Six protons and seven neutrons in the 0g9/2 shell with pairing and a hexadecapole force: bounds on the lowest I = 3/2, T = 1/2 level

Six protons and seven neutrons occupy one j = 9/2 orbit, a finite basis of 20 states, as in the simplest model of ⁹³Pd on a ⁸⁰Zr core. In MeV,
H = −1.5 n₀ − 0.6 n₁ − 0.02 n₂ + 0.4 n₃ + 0.41 n₄ + 0.02 n₅ − 0.38 n₆ − 0.26 n₇ + 0.43 n₈ − 0.13 n₉,
where n_J counts the pairs of angular momentum J = 0, …, 9 (isospin 1 for even J, 0 for odd). The pair energies are those of a hexadecapole–hexadecapole attraction, rounded, with a further 0.5 MeV of attraction for J = 0. Bound E, the lowest of the 32 levels with total spin I = 3/2 and isospin T = 1/2.

Bounds are rounded outwards (lower ones down, upper ones up), and the certificate's collected terms down. Gaps and percentages come from the printed numbers.

⟨H⟩ depends only on the mean n_J ≥ 0, so minimizing it under any conditions that every state obeys bounds E from below. There are 13·12/2 = 78 pairs, so E ≥ 78·(−1.5) = −117. Written as a sum over pairs, T² fixes Y = n₀ + n₂ + n₄ + n₆ + n₈ at T(T + 1)/2 + 3·13·11/8 = 54. Likewise I² fixes X = 2 n₁ + 6 n₂ + 12 n₃ + 20 n₄ + 30 n₅ + 42 n₆ + 56 n₇ + 72 n₈ + 90 n₉ at I(I + 1) + 13·11·j(j + 1) = 15/4 + 14157/4 = 3543. These sum rules give −47.24, at n₀ = 295/14, n₆ = 461/14 and n₉ = 24.

The square of the rank-k multipole operator (k = 2, …, 9) can't be negative. Recoupled into pairs, it is G_k = 13 + 2 Σ R_k(J) n_J ≥ 0, with R_k(J) = −10(−1)^J{9/2 9/2 J; 9/2 9/2 k} (a 6j symbol). The isovector one (k ≥ 1) is G′_k = 39 + 2 (Σ_(J even) − 3 Σ_(J odd)) R_k(J) n_J ≥ 0. The seven holes form pairs too. In a channel of w = 2J + 1 (singlet) or 3(2J + 1) (triplet) states, reordering the operators counts h_J = n_J + w(1 − 2·13/20) ≥ 0 of them, so n₀ ≥ 9/10, n₁ ≥ 9/10, n₂ ≥ 9/2, n₃ ≥ 21/10, n₄ ≥ 81/10, n₅ ≥ 33/10, n₆ ≥ 117/10, n₇ ≥ 9/2, n₈ ≥ 153/10 and n₉ ≥ 57/10. The SO(5) quasi-spin Casimir gives n₀ = [(13 − v)(13 − v)/4 + t(t + 1) − 3/4]/10 at seniority v and reduced isospin t. State counting allows (v, t) = (3, 3/2), (3, 1/2), (5, 3/2), (5, 1/2) and (7, 1/2), with n₀ = 14/5, 5/2, 19/10, 8/5 and 9/10, so n₀ ≤ 14/5.

Of these 28 inequalities the minimum violates 18. Each step imposes the violated one that raises the bound most. Only the closest runners-up are named, and bounds come from the unrounded minima.
1. G₇ = 13 − (43758 n₀ − 5746 n₁ − 21216 n₂ + 11424 n₃ + 11288 n₄ − 19176 n₅ + 12597 n₆ − 4603 n₇ + 927 n₈ − 81 n₉)/21879 is −48.0 there. Imposing G₇ ≥ 0 gives E ≥ −24.33, at n₀ ≈ 6.19, n₂ ≈ 17.36, n₆ ≈ 30.45 and n₉ = 24. In its place, G′₁ (which was −131) would give −29.97, n₀ ≤ 14/5 would give −30.88 and G₅ (which was −35) would give −34.94.
2. Imposing n₄ ≥ 81/10 gives E ≥ −16.30, at n₀ ≈ 3.97, n₂ ≈ 15.00, n₄ = 81/10, n₆ ≈ 26.93 and n₉ = 24. In its place, G′₁ (which was −131) would give −19.98, n₈ ≥ 153/10 would give −20.65 and n₃ ≥ 21/10 would give −20.98.
3. G′₁ = 39 − (198 n₀ − 570 n₁ + 174 n₂ − 450 n₃ + 118 n₄ − 234 n₅ + 30 n₆ + 78 n₇ − 90 n₈ + 486 n₉)/99 is −131 there. Imposing G′₁ ≥ 0 gives E ≥ −11.00, at n₂ ≈ 4.92, n₄ = 81/10, n₆ ≈ 31.63, n₇ ≈ 23.83, n₈ ≈ 9.35 and n₉ ≈ 0.171. In its place, n₈ ≥ 153/10 would give −12.61.
4. Imposing n₃ ≥ 21/10 gives E ≥ −7.98, at n₂ ≈ 5.88, n₃ = 21/10, n₄ = 81/10, n₆ ≈ 29.51, n₇ ≈ 19.01, n₈ ≈ 10.50 and n₉ ≈ 2.89. In its place, n₈ ≥ 153/10 would give −9.58.
5. Imposing n₈ ≥ 153/10 gives E ≥ −6.84, at n₀ ≈ 2.08, n₁ ≈ 7.35, n₂ ≈ 7.45, n₃ = 21/10, n₄ = 81/10, n₆ ≈ 21.07, n₈ = 153/10 and n₉ ≈ 14.55. In its place, n₀ ≥ 9/10 would give −7.59.
6. Imposing n₅ ≥ 33/10 gives E ≥ −6.38, at n₀ ≈ 2.79, n₁ ≈ 5.10, n₂ ≈ 6.62, n₃ = 21/10, n₄ = 81/10, n₅ = 33/10, n₆ ≈ 21.19, n₈ = 153/10 and n₉ ≈ 13.50. In its place, G′₂ (which was −64) would give −6.83.
7. G′₂ = 39 + (66 n₀ − 174 n₁ + 43 n₂ − 69 n₃ + n₄ + 57 n₅ − 32 n₆ + 96 n₇ − 12 n₈ − 108 n₉)/33 is −42.4 there. Imposing G′₂ ≥ 0 gives E ≥ −6.38, at n₀ ≈ 2.99, n₁ ≈ 2.74, n₂ ≈ 6.39, n₃ = 21/10, n₄ = 81/10, n₅ = 33/10, n₆ ≈ 21.22, n₇ ≈ 6.09, n₈ = 153/10 and n₉ ≈ 9.77. In its place, n₇ ≥ 9/2 would give −6.38.
8. Imposing n₀ ≤ 14/5 gives E ≥ −6.32, at n₀ = 14/5, n₁ ≈ 2.85, n₂ ≈ 6.17, n₃ = 21/10, n₄ = 81/10, n₅ = 33/10, n₆ ≈ 21.63, n₇ ≈ 6.29, n₈ = 153/10 and n₉ ≈ 9.46.
Now all 28 hold, and G′₁ is no longer tight. For a certificate, subtract the conditions with rounded multipliers, collect terms, and give all 78 pairs the lowest coefficient:
H ≥ H − 0.3802 G₇ − 0.907 h₄ − 1.229 h₃ − 0.4135 h₈ − 0.1956 h₅ − 0.001588 G′₂ − 0.3134 (14/5 − n₀) − 0.275 (Y − 54) − 0.006424 (X − 3543)
≥ 48.6278 − 0.7044 n₀ − 0.7044 n₁ − 0.7043 n₂ − 0.7043 n₃ − 0.7044 n₄ − 0.7043 n₅ − 0.7044 n₆ − 0.7044 n₇ − 0.7044 n₈ − 0.7044 n₉
≥ 48.6278 − 78·0.7044 ≥ −6.32.
Leaving out one group at a time, the linear program falls to −11.27 without the hole pairs, to −7.20 without the odd-rank G_k, to −6.38 without seniority and to −6.34 without the G′_k, and can spare the even-rank G_k.

Trial states in this sector bound E from above. One of greatest G₂, with n_J ≈ 1.85, 1.67, 7.84, 3.32, 10.85, 4.55, 14.43, 5.26, 19.03, 9.20, gives E ≤ 2.07. The best I = 3/2, T = 1/2 vector in 1,487 determinants (0.6 s), with n_J ≈ 2.07, 1.94, 6.07, 2.67, 9.99, 4.37, 18.49, 7.05, 17.39, 7.96, gives E ≤ −1.55. The best vector's excess of 4.77 MeV over −6.32 comes from the certificate's terms (multiplier times value in the unrounded state), led by 0.907·1.89 for h₄ (36%), 0.3802·2.67 for G₇ (21%), 0.4135·2.09 for h₈ (18%), 1.229·0.572 for h₃ (15%) and 0.3134·0.732 for (14/5 − n₀) (5%).

For O of the form a†a†a† (T1) or a†a†a (T2), the three-body terms of O†O + OO† ≥ 0 cancel, which leaves 49 matrix conditions on the n_J, of size ≤ 10. Step 8 violates 16, above all T2 at rank 5/2 and isospin 1/2. That one implies −7 n₀ − 67 n₁ + 46 n₂ − 21 n₃ + 16 n₄ + 92 n₅ − 27 n₆ + 71 n₇ − 7 n₈ − 39 n₉ ≥ 0, where step 8 has −151, and this cut alone gives −6.30. With all 49, a minimum (uncertified) has n_J ≈ 2.80, 1.68, 6.12, 2.10, 8.10, 4.35, 21.49, 7.66, 15.49, 8.20.
conditions | E ≥ | gap | time
sum rules | −47.24 | 983% | <1 ms
linear program | −6.32 | 103% | 3 ms
+ T1 | −6.24 | 101% | 20 ms
+ T2 | −5.65 | 88% | 90 ms
Gaps to the upper bound are shares of the 4.65 MeV of binding below 3.10, the mean energy of all T = 1/2 states. So −5.65 ≤ E ≤ −1.55 MeV, with the lower bound from the T2 row, whose own certificate isn't printed.

Adding ⟨H⟩ ≤ −1.55 and extremizing each n_J encloses its mean in the true lowest state.
J | linear program | + T1, T2
0 | 0.90 to 2.80 | 1.10 to 2.80
1 | 0.90 to 4.79 | 0.90 to 3.57
2 | 4.50 to 10.03 | 5.08 to 8.23
3 | 2.10 to 5.37 | 2.10 to 4.44
4 | 8.10 to 12.96 | 8.10 to 11.71
5 | 3.30 to 8.55 | 3.30 to 6.51
6 | 14.82 to 24.33 | 15.52 to 21.81
7 | 4.50 to 11.84 | 5.06 to 9.75
8 | 15.30 to 20.27 | 15.30 to 19.49
9 | 5.70 to 10.60 | 6.33 to 9.68